³⁰Na in the d5/2–s1/2–d3/2 shell model with a contact force, spin 0

³⁰Na is modelled as three protons and eleven neutrons outside an inert ¹⁶O core, in the finite basis of the orbits 0d5/2, 1s1/2 and 0d3/2 at ε = 0, 0.9 and 5.1 MeV. They interact only through the contact force −C b³ δ(r₁ − r₂), for oscillator orbitals of length b, with C = 70 MeV for pairs of isospin 0 and 50 MeV for isospin 1. Bound E, the lowest of the 25 levels with spin I = 0.

After allowing for any numerical error, bounds are rounded outwards (lower ones down, upper ones up). Gaps come from the printed numbers, and each set of other percentages is rounded to sum to 100%, counting any unlisted rest.

Diagonal elements of the interaction V, in MeV:
d5/2–d5/2, J = 0…5: −2.50, −1.90, −0.57, −1.07, −0.24, −1.67
d5/2–s1/2, J = 2, 3: −0.56, −1.39 (T = 0) and −0.60, 0 (T = 1)
d5/2–d3/2, J = 1…4: −4.20, −1.67, −0.87, −1.67 (T = 0) and 0, −0.29, 0, −0.95 (T = 1)
s1/2–s1/2, J = 0, 1: −2.03, −2.85
s1/2–d3/2, J = 1, 2: −1.39, −0.83 (T = 0) and 0, −0.40 (T = 1)
d3/2–d3/2, J = 0…3: −1.67, −1.40, −0.33, −1.40
Between J = 0 pairs in d5/2, s1/2, d3/2, V ≈ [−2.50, −0.86, −2.04; −0.86, −2.03, −0.70; −2.04, −0.70, −1.67].

Average over all determinants of protons (d5/2)³, neutrons (d5/2)⁶ (s1/2)² (d3/2)³. Pair counts times means of the unrounded V, isospin 0 then 1, are 10.5·(−1.500) + 25.5·(−0.500) for d5/2–d5/2, 3·(−1.042) + 15·(−0.248) for d5/2–s1/2, 4.5·(−1.750) + 22.5·(−0.417) for d5/2–d3/2, 1·(−2.034) for s1/2–s1/2, 6·(−0.248) for s1/2–d3/2 and 3·(−0.556) for d3/2–d3/2. With Σε = 17.1, this centroid, taken without regard to spin, is −40.69.

H is the sum over 91 pairs of V + (ε₁ + ε₂)/13, whose lowest eigenvalues, with their (J, T), are at least −6.215 (1, 0), −4.379 (0, 1), −2.467 (3, 0), −2.230 (2, 0), −2.087 (1, 0), −2.023 (1, 0) and −1.667 (5, 0). So E ≥ 91·(−6.215) ≥ −565.57. By Yang's bound one pair state holds at most 14·12/(2·24) = 7/2 pairs, so filling the multiplets gives E ≥ (21/2)·(−6.215) + (21/2)·(−4.379) + (49/2)·(−2.467) + (35/2)·(−2.230) + (21/2)·(−2.087) + (21/2)·(−2.023) + 7·(−1.667) ≥ −265.53.

Minimizing ⟨H⟩ over two-body density matrices that obey necessary conditions gives a lower bound. Coupled to good angular momentum, the matrix has 63 entries, with ⟨I²⟩ = 0 and ⟨T²⟩ ≥ 20. D, Q and G require ⟨O†O⟩ ≥ 0 for O = aa, a†a† and a†a, and T1 and T2 require ⟨O†O + OO†⟩ ≥ 0 for a†a†a† and a†a†a, in blocks labelled by the rank and isospin of O. Where a row's optimum clearly violates a block not yet imposed, one is named. The last row gives up isospin averaging, to fix exactly Z = 3 valence protons.
conditions | blocks, largest size | E ≥ | gap | violated eigenvalue | time
D | 10, 5 | −269.05 | 3495% | G(1, 0): −16 | 40 ms
DQ | 20, 5 | −152.52 | 1700% | G(1, 0): −3.0 | 60 ms
DG | 22, 8 | −63.21 | 323% | Q(3, 0): −0.24 | 0.1 s
DQG | 32, 8 | −54.72 | 193% | T2(3/2, 1/2): −0.27 | 0.1 s
+T1 | 45, 22 | −52.67 | 161% | T2(3/2, 1/2): −0.19 | 0.3 s
+T2 | 60, 66 | −49.12 | 106% | – | 2 s
+sharp Z | 64, 130 | −44.79 | 40% | – | 23 s
From above, diagonalization (394 states, 0.3 s) gives −42.22. So −44.79 ≤ E ≤ −42.22 MeV, with the lower bound from the +sharp Z row, whose own certificate isn't printed. Gaps to that upper bound are shares of 6.49 MeV, the depth of V's lowest eigenvalue.

In the trial state, the DQG certificate's squares make up its gap of 12.50 MeV (G 57%, Q 43%). Of its 12 G blocks, these matter most. Listed, from unrounded values, are the lowest eigenvalue at the DQ optimum, the MeV lost if the block is dropped, its squares' value in the trial state, and the main transitions in its leading square (where that is well determined).
block | eigenvalue | loss | value | transitions
(1, 0) | −2.97 | 15 | 1.93 | –
(3, 0) | −1.34 | 8.7 | 2.73 | 60% d3/2→d5/2, 19% d5/2→d5/2, 17% d3/2→d3/2
(2, 0) | −2.36 | 6.7 | 1.71 | 50% d3/2→s1/2, 39% s1/2→d5/2, 7% d5/2→s1/2
(2, 1) | −0.47 | 0.035 | 0.57 | 35% s1/2→d5/2, 28% d5/2→s1/2, 23% d3/2→s1/2
(0, 0) | −0.19 | 0.029 | 0.09 | –
(4, 0) | −0.74 | 0.014 | 0.07 | 79% d5/2→d5/2, 17% d3/2→d5/2, 4% d5/2→d3/2

The orbits' occupations (uncertified), and the number of pairs in the fullest J = 0 isotriplet:
optimum | d5/2 | s1/2 | d3/2 | pairs
DQ | 8.00 | 2.00 | 4.00 | 20.18
DQG | 7.33 | 2.40 | 4.27 | 1.77
+T1 | 7.45 | 2.37 | 4.18 | 1.27
+T2 | 8.14 | 2.53 | 3.33 | 2.19
diagonalization | 8.44 | 2.51 | 3.05 | 1.41

With ⟨H⟩ ≤ −42.22 added, the last rung proves that the lowest state has, on average, 6.99 to 8.98 nucleons in d5/2, 1.34 to 3.73 in s1/2 and 2.99 to 4.18 in d3/2.